Resonant atoms and molecules on the two-leg ladder at filling 2

Each site of the infinite two-leg ladder holds any number of atoms a and molecules b, with n = n_a + 2n_b. A site has 2 leg bonds and 1 rung bond.
H = −Σ_leg K_ij − Σ_rung K_ij + Σ u_i, with K_ij = a_i†a_j + ½b_i†b_j + h.c. and u = 30n(n − 1) + 30n_b − 15(b†a² + h.c.).
Bound e, the lowest energy per site at mean density ⟨n⟩ = 2.

Bounds and percentage ranges are rounded outwards (lower ends down, upper ends up), and the tail's coefficients down. Gaps and other percentages come from the printed numbers.

Anderson's bound writes H as a sum of overlapping cluster Hamiltonians h, each at least its lowest level. A chemical potential handles the density: replacing u by v = u − 53n shifts e by −106. Each h conserves N = Σ n, so small N can be diagonalized (levels at or near the minimum are rounded down, to certified floors). For the tail of large N, h is bounded by a sum of one-site floors, since ±K_ij ≤ n_i + n_j, and b†a² + h.c. ≤ 4n_b + ¼n_a(n_a − 1) gives u ≥ −(165/4)n + (105/4)n².
A leg bond has h = −K₁₂ + (1/3)(v₁ + v₂). For N = 0…5 the lowest levels are 0, −18.667, −35.549, −38.349, −38.3908, −22.745. For whole n the floor is 8.75n² − (389/12)n ≥ 20n − 78.5 on each end, so h ≥ 20N − 157, which is at least −37 from N = 6 on.
A rung bond has the same h as a leg bond.
So e ≥ 106 − 38.3908 + 1/2 × (−38.3908) ≥ 48.413.

For the star of bonds around a site, let h be 0.89u − 68.7n at the centre, plus the mean of 0.07u − 4.9n − K over its 2 leg neighbours, plus 0.04u − 2.5n − 0.5K for its rung neighbour. For N = 0…11 the lowest levels are 0, −68.711, −93.826, −96.41, −98.916, −101.341, −102.184, −102.897, −103.4208, −102.298, −100.983, −99.241, and none is below −96.189 from there to N = 19. For whole n the floor is 23.3625n² − 106.92n ≥ 8n − 136.39 on the centre, 0.91875n² − 4.39375n ≥ 8n − 41.7375 on each of 2 tips and 1.05n² − 4.65n ≥ 8n − 38.1 on one tip, so h ≥ 8N − 257.965, which is at least −97.965 from N = 20 on. The stars add up to H with u replaced by u − 76.1n, so e ≥ 152.2 − 103.4208 ≥ 48.779.

Trial states bound e from above. The best Gutzwiller product of one-site states that was found has n = 2. On-site energy 49.0192 and hopping 0 give e ≤ 49.020. Products of clusters of 2 sites, holding all the rung bonds, give 48.952. A pair gas starts from n = 2 everywhere, each site in its lowest state, with energy 49.019. Exciting a bond to the normalized first-order correction to its two sites costs Δ = 58.76, with matrix element τ = 2.818 on leg and rung bonds. Let ψ be the square root of a distribution that excites disjoint bonds with weight y² each, y = 0.047. As ψ ≥ 0 and no off-diagonal element of H is positive, other hops can be dropped, and a bond that is excited with probability w adds at most w(Δ − 2τ/y). The monomer–dimer recursion gives w ≥ 0.002184. With 1 and 1/2 bonds per site that adds at most −0.200, so e ≤ 48.819. Matrix-product states of bond dimension 2, 4, 8 and 12 give 48.949, 48.847, 48.817 and 48.816.

In the table, a cluster's bonds first have equal weights within a class, each with its share of its ends. Then each u, n and bond gets its own weight. The chemical potential is optimized for every entry. Sectors up to the listed N (lower for a row's smaller clusters) are certified one by one, on symmetric states, which hold the lowest level by Perron–Frobenius. Gaps from the reweighted bounds to 48.816 are relative to T = 0.411, the size of the hopping energy in the matrix-product state.
clusters | sites | N ≤ | states in the largest sector | e ≥ (equal) | e ≥ (reweighted) | gap | seconds
bonds | 2, 2 | 18 | 195 | 48.413 | 48.413 | 98% | 0.4
pairs of adjacent bonds of one class + rung bonds | 3, 2 | 12 | 634 | 48.544 | 48.593 | 54% | 0.8
stars | 4 | 19 | 36961 | 48.708 | 48.779 | 9.0% | 25
4-rings | 4 | 12 | 1722 | 48.676 | 48.676 | 34% | 0.2

Once averaged over the lattice's symmetries, a state has the same ⟨n⟩, ⟨u⟩ and ⟨K⟩ throughout each class, and reweighting exploits that. The optimum of the equally weighted stars has these uncertified averages:
part | averages | its best share of the class's u or K
α: 1 site of degree 3 | ⟨n⟩ = 2.00, ⟨u⟩ = 49.48 | 0.89
β: 2 sites of degree 1 | ⟨n⟩ = 2.00, ⟨u⟩ = 49.20 | 0.07
γ: 1 site of degree 1 | ⟨n⟩ = 2.00, ⟨u⟩ = 49.20 | 0.04
2 leg bonds α–β | ⟨K⟩ = 0.42 | 1.00
1 rung bond α–γ | ⟨K⟩ = 0.42 | 1.00
After reweighting, ⟨u⟩ = 49.30 on sites, ⟨K⟩ = 0.34 on leg bonds and ⟨K⟩ = 0.34 on rung bonds. Leaving the weights of n or of u unoptimized gives 48.723 or 48.708. With all weights free, also making equivalent sites agree on every P(n) up to n = 5 gives 48.781. At the reweighted optimum (48.779) the 4-site cluster has N = 8, and P(n) ≈ <0.001, 0.005, 0.990, 0.005, <0.001, … on a site of degree 3, against <0.001, 0.004, 0.993, 0.003, <0.001, … in the matrix-product state. Thus 48.781 ≤ e ≤ 48.816, and the Gutzwiller bound is too high by 49% to 59% of T.

With the hopping scaled by s, using reweighted 4-rings (the Gutzwiller bound stays at 49.02):
s | e ≥
1/4 | 48.998
1/2 | 48.934
3/4 | 48.827
5/4 | 48.480
3/2 | 48.238
2 | 47.609
As e is concave in s, the true hopping energy at s = 1 is at least (48.238 − 48.816)/0.5 = −1.156 and at most (48.816 − 48.998)/0.75 < −0.242.